Free energy of the Ising ferromagnet on a two-dimensional net with coordination 5 and 6

The infinite net has sites A, B, C and D in each cell (x,y). The bonds are A–B, A–C, A–C(1,0), A–C(0,−1), A–D(1,−1), B–C, B–D, B–D(1,0), B–D(0,−1), B–D(1,−1), C–D and their translates, where a bare letter means cell 0. Each site has a spin + or −, and δᵢⱼ is 1 for equal spins and 0 otherwise. The Boltzmann weight has a factor 2^δᵢⱼ for each bond. Up to a shift of the energy's zero, that is H = −ΣJσᵢσⱼ with βJ = 0.347. Z sums these weights on a box of N sites with free boundaries. Bound p = lim (ln Z)/N, which is −βf per site.

Bounds are rounded outwards (lower ones down, upper ones up). Gaps and percentages come from the printed numbers.

Give the states +, − independent probabilities (1/26, 25/26) on A and C; (1/49, 48/49) on B and D. By Gibbs–Bogoliubov, p is at least any state's entropy plus its mean log weight, here 0.1313 + 2.5972 ln 2, so p ≥ 1.9315.

Order the sites by y, then x, then letter, and write the weight as a product of one factor W per site, which depends on that site and on a few earlier ones, its shield. Summing over the last site turns its W into a number R(shield), and so on backwards, so each site multiplies Z by between min R and max R. Moving a positive factor from some sites in one W to their translates in another leaves p unchanged, and can make R more even. Each site is numbered 0, and its shield 1, 2, … is the first k of its list, but always includes those before the semicolon, with which it interacts.
A: D(1,−1), C(0,−1); D(0,−1), A(−1,0), D(2,−1), B(−1,0), C(1,−1), D(−1,0), C(−1,0), D(3,−1)
B: A, D(1,−1), D(0,−1); B(−1,0), A(−1,0), D(2,−1), D(−1,0), C(−1,0), C(1,−1), D(3,−1)
C: B, A, A(−1,0); B(−1,0), C(−1,0), D(−1,0), D(2,−1), D(1,−1), C(1,−1), C(−2,0)
D: C, B, B(−1,0); D(−1,0), C(−1,0), C(−2,0), D(−2,0), D(2,−1), A, D(1,−1)
Shield states are listed up to reversing all spins.

With nothing moved, only the sites that interact with site 0 matter.
A: W = 2^(δ₀₁ + δ₀₂), so R(++) = 4 + 1 = 5, R(+−) = 2×2 = 4.
B: W = 2^(δ₀₁ + δ₀₂ + δ₀₃), so R(+++) = 8 + 1 = 9, R(++−) = R(+−+) = R(+−−) = 4 + 2 = 6.
C: W = 2^(δ₀₁ + δ₀₂ + δ₀₃), so R(+++) = 8 + 1 = 9, R(++−) = R(+−+) = R(+−−) = 4 + 2 = 6.
D: W = 2^(δ₀₁ + δ₀₂ + δ₀₃), so R(+++) = 8 + 1 = 9, R(++−) = R(+−+) = R(+−−) = 4 + 2 = 6.
Hence 4 × 6 × 6 × 6 ≤ e^(4p) ≤ 5 × 9 × 9 × 9, and 1.690 ≤ p ≤ 2.051.

At k = 4, move factors from 1,2 of B to 0,1 of A; 1,3 of B to 0,3 of A; 2,3 of B to 0,4 of D; 2,3 of C to 0,4 of A; 1,2 of C to 0,1 of B; 1,2 of D to 0,1 of C and 1,3 of D to 0,4 of C.
A: W = 2^(δ₀₁ + δ₀₂) · (4/3)^(δ₀₁ + δ₀₃) · (5/4)^δ₀₄, so R(++++) = 80/9 + 1 = 89/9, R(+++−) = 301/36, R(++−+) = 8, R(++−−) = 7, R(+−++) = 58/9, R(+−+−) = 109/18, R(+−−+) = R(+−−−) = 10/3 + 8/3 = 6.
B: W = 2^(δ₀₁ + δ₀₂ + δ₀₃) · (3/4)^(−δ₀₁ + δ₁₂ + δ₁₃) · (5/6)^δ₂₃, so R(++++) = R(+++−) = 5 + 15/32 = 175/32, R(+−−+) = R(+−−−) = 20/9 + 10/3 = 50/9, and otherwise R = 11/2.
C: W = 2^(δ₀₁ + δ₀₂ + δ₀₃) · (4/5)^(−δ₀₁ − δ₀₄ + δ₂₃) · (3/4)^δ₁₂, so R(++++) = 81/10, R(+++−) = 27/4, R(++−+) = 99/16, R(++−−) = 15/4 + 15/8 = 45/8, R(+−++) = 25/4 + 2 = 33/4, R(+−+−) = 15/2, R(+−−+) = 57/10, R(+−−−) = 6.
D: W = 2^(δ₀₁ + δ₀₂ + δ₀₃) · (6/5)^δ₀₄ · (4/5)^(δ₁₂ + δ₁₃), so R(++++) = 768/125 + 16/25 = 848/125, R(+++−) = 128/25 + 96/125 = 736/125, R(++−+) = R(+−++) = 96/25 + 8/5 = 136/25, R(++−−) = R(+−+−) = 16/5 + 48/25 = 128/25, R(+−−+) = 12/5 + 4 = 32/5, R(+−−−) = 2 + 24/5 = 34/5.
Hence 6 × 175/32 × 45/8 × 128/25 ≤ e^(4p) ≤ 89/9 × 50/9 × 33/4 × 34/5, and 1.712 ≤ p ≤ 2.009.

Next, arbitrary moved factors are optimized for each side separately, the lower one by a local search. The upper bound is then the Markov entropy decomposition, which replaces the entropy per site by that of a site given its shield. Gaps are relative to Δ = p − 1.6462, the gain over uniformly random states, which is 0.291 at the midpoint of the best bounds.
k | shield states | p ≥ | p ≤ | gap/Δ | time
2 | 14 | 1.935 | 2.010 | 26% | 0.1 s
3 | 16 | 1.935 | 1.994 | 20% | 0.1 s
4 | 32 | 1.935 | 1.981 | 16% | 0.2 s
5 | 64 | 1.935 | 1.958 | 7.9% | 0.3 s
6 | 128 | 1.936 | 1.949 | 4.5% | 0.4 s
7 | 256 | 1.9360 | 1.9459 | 3.4% | 0.8 s
8 | 512 | 1.9361 | 1.9434 | 2.5% | 2 s
9 | 1,024 | 1.9361 | 1.9406 | 1.5% | 8 s
10 | 2,048 | 1.9361 | 1.9390 | 1.0% | 24 s

The table's best lower bound uses factors that break the symmetry as the product state does. The symmetric ones found give only 1.867. The Bethe approximation, 1.9354, lies 0.24% of Δ below the best lower bound. At k = 8, the upper bound is 2.051 with nothing moved, no better with one-site factors, 1.9454 with pairs, no better with triples and 1.9434 with four-site factors, as with all factors.

The local distribution that attains the k = 10 upper bound has, uncertified, ⟨δᵢⱼ⟩ = 0.919, against 0.944 in the product state. With the weight 2^(δᵢⱼ) changed to w^(δᵢⱼ), w = 20/11 gives p ≤ 1.7081 and w = 11/5 gives p ≤ 2.1859. As p is convex in ln w, with slope (11/4)⟨δᵢⱼ⟩, chords to p ≥ 1.9361 prove 0.869 ≤ ⟨δᵢⱼ⟩ ≤ 0.954, averaged over bonds. For the entropy s = p − (11/4)⟨δᵢⱼ⟩ ln(2) that means 0.11 ≤ s ≤ 0.29, out of ln 2 = 0.693.